Is there a complete gap above band 1 of a centred rectangular lattice with plane group c2mm?

An atom in the infinite continuum has H = −∇² + V with

V = −2 cos x cos y − 0.6 cos 2y.

The coordinates are the phases bᵢ·r of the conventional cell's reciprocal basis, so ∇² = ∂x² + 0.75∂y², with energies in units of ħ²b₁²/2m. Reciprocal vectors G = (h, j) have integer entries with h + j even, and |G|² = h² + 0.75j². Bound Δ = min E₂(k) − max E₁(k), over the whole Brillouin zone of the primitive cell.

Bounds are rounded outwards (lower ones down, upper ones up), and squared distances are rounded up. Percentages and bounds on Δ come from the printed numbers, unless marked “before rounding” or “by slope”.

Term by term, V ≥ v = −(2×1 + 0.6×1) = −2.6. Treated as separate oscillators (uncertified), the wells give Δ ≈ 2.0.

well at (in units of π) | per primitive cell | V | curvatures κ | quanta √(2κ) | lowest level
(0, 0) | 1 | −2.60 | 2.00, 3.30 | 2.00, 2.57 | −0.32

Symmetry and time reversal leave 1/4 of the zone, a quadrilateral with corners Γ = (0, 0), (0, 1), (7/8, 0) and (1/8, 1), where |k|² ≤ 49/64. Plane waves up to a cutoff give upper bounds. On the rest H(k) ≥ d(G) = (|G| − |k|max)² − 2.6. If every d exceeds 1.3, subtracting Σ V|G⟩⟨G|V/(d − 1.3) over them (Schur) gives a lower matrix, whose levels below 1.3 are lower bounds at every k. Where a coarse search puts the edges, the two matrices give:

G² up to | waves | least d | E₁ at (0, 1) | E₂ at (1/2, 1/2)
4 | 9 | (√7 − 0.875)² − 2.6 ≈ 0.5 | ≤ −0.42, no lower bound | ≤ 0.72, no lower bound
12 | 23 | (√15.75 − 0.875)² − 2.6 ≈ 7.0 | [−0.5391, −0.5367] | [0.6318, 0.6341]
27 | 47 | (√27.75 − 0.875)² − 2.6 ≈ 16.7 | [−0.53807, −0.53806] | [0.63277, 0.63278]

With 47 waves, the symmetry points and corners show that Δ ≤ 0.64 + 0.54 = 1.18:

k | levels for V = 0 | E₁ | E₂
Γ | 0, 7/4 (×4) | [−0.70, −0.69] | [1.18, 1.19]
(1/2, 1/2) | 7/16 (×2) | [−0.61, −0.60] | [0.63, 0.64]
(0, 1) | 3/4 (×2) | [−0.54, −0.53] | [0.77, 0.78]
(7/8, 0) | 0.77 (×3) | [−0.55, −0.54] | [0.76, 0.77]

In between, use that H(k) − |k|² is affine in k. Cut the domain into six cells and freeze the lowest state of each centre. Its energy is at least E₁ and convex in k, so the corners prove E₁ ≤ −0.39, as the worst cell keeps the better bound that the same test gave on a larger cell, from which it was cut:

corners | top Ritz value there | bound kept from a larger cell
Γ, (0, 1), (1/16, 1/2) | −0.55, −0.31, −0.62 | −0.39 on Γ, (0, 1), (1/8, 1)
Γ, (7/16, 0), (1/2, 1/2) | −0.60, −0.60, −0.47 | –
Γ, (1/2, 1/2), (1/16, 1/2) | −0.60, −0.47, −0.59 | –
(1/16, 1/2), (0, 1), (1/8, 1) | −0.51, −0.50, −0.50 | –
(1/16, 1/2), (1/2, 1/2), (1/8, 1) | −0.55, −0.53, −0.43 | –
(7/16, 0), (7/8, 0), (1/2, 1/2) | −0.56, −0.43, −0.52 | –

For E₂, cut the domain afresh, and in each cell add to the lower matrix a large multiple of the projector on the centre's lowest state. That has rank one, so the least eigenvalue μ is still at most E₂. For any point c, μ − |k − c|² is concave in k, so its least value at the corners bounds the whole cell. With rounded entries this gives E₂ ≥ 0.52, as the worst cell keeps the better bound that the same test gave on a larger cell, from which it was cut:

corners | μ there | c | squared distance to c | least difference | bound kept from a larger cell
Γ, (0, 1), (1/8, 1) | 1.17, 0.73, 0.71 | (0.1, 0.8) | 0.49, 0.04, 0.04 | 0.67 | –
Γ, (7/16, 0), (1/4, 1/4) | 1.14, 0.79, 0.84 | (0.4, 0.05) | 0.17, 0.01, 0.06 | 0.78 | –
Γ, (1/2, 1/2), (1/16, 1/2) | 1.15, 0.50, 0.88 | (1/2, 1/2) | 0.44, 0, 0.20 | 0.50 | 0.52 on Γ, (1/2, 1/2), (1/8, 1)
(1/16, 1/2), (1/2, 1/2), (1/8, 1) | 0.83, 0.60, 0.73 | (0.39, 0.65) | 0.13, 0.03, 0.17 | 0.56 | –
(1/4, 1/4), (7/16, 0), (1/2, 1/2) | 0.83, 0.82, 0.57 | (1/2, 1/2) | 0.11, 0.20, 0 | 0.57 | –
(7/16, 0), (7/8, 0), (1/2, 1/2) | 0.78, 0.67, 0.62 | (0.66, 0.29) | 0.12, 0.11, 0.06 | 0.56 | –

Conversely, E₁ ≥ −0.5380698 at (0, 1) and E₂ ≤ 0.6327784 at (1/2, 1/2), so Δ ≤ 1.1708482. The slack is the distance to that, as a share of its size. Now bisect the worst cell repeatedly, each half keeping its parent's bound if that is better. Here the corner values and distances aren't rounded. For comparison, the last column uses only that √(E + 2.6) has slope at most 1 in k, with at least as many cells.

cells | max E₁ ≤ | min E₂ ≥ | Δ ≥ | slack | time | Δ ≥, by slope
2 + 2 | −0.20 | 0.21 | 0.41 | 65% | 13 ms | −2.60
6 + 6 | −0.39 | 0.52 | 0.91 | 22% | 52 ms | −1.31
24 + 24 | −0.526 | 0.628 | 1.154 | 1.4% | 0.2 s | 0.14
100 + 100 | −0.5380653 | 0.6327741 | 1.1708394 | 0.00075% | 0.9 s | 0.76

So 1.1708394 ≤ Δ ≤ 1.1708482, and the gap is complete. Before rounding, the cutoff's uncertainty in the two levels behind the upper bound makes up 94% of this interval. Discarding the cells whose bounds rule them out puts the maximum within 0.017 of (0, 1) and the minimum within 0.0069 of (1/2, 1/2), up to symmetry, so the gap is indirect. The oscillator estimate is about 1.7 times the gap.

The same proof at other depths gives:

V scaled by | max E₁ | min E₂ | Δ
0.25 | [0.52, 0.53] | [0.54, 0.55] | [0.01, 0.03]
0.5 | [0.20, 0.21] | [0.61, 0.62] | [0.40, 0.42]
0.75 | [−0.16, −0.15] | [0.64, 0.65] | [0.79, 0.81]
1 | [−0.5380698, −0.5380653] | [0.6327741, 0.6327784] | [1.1708394, 1.1708482]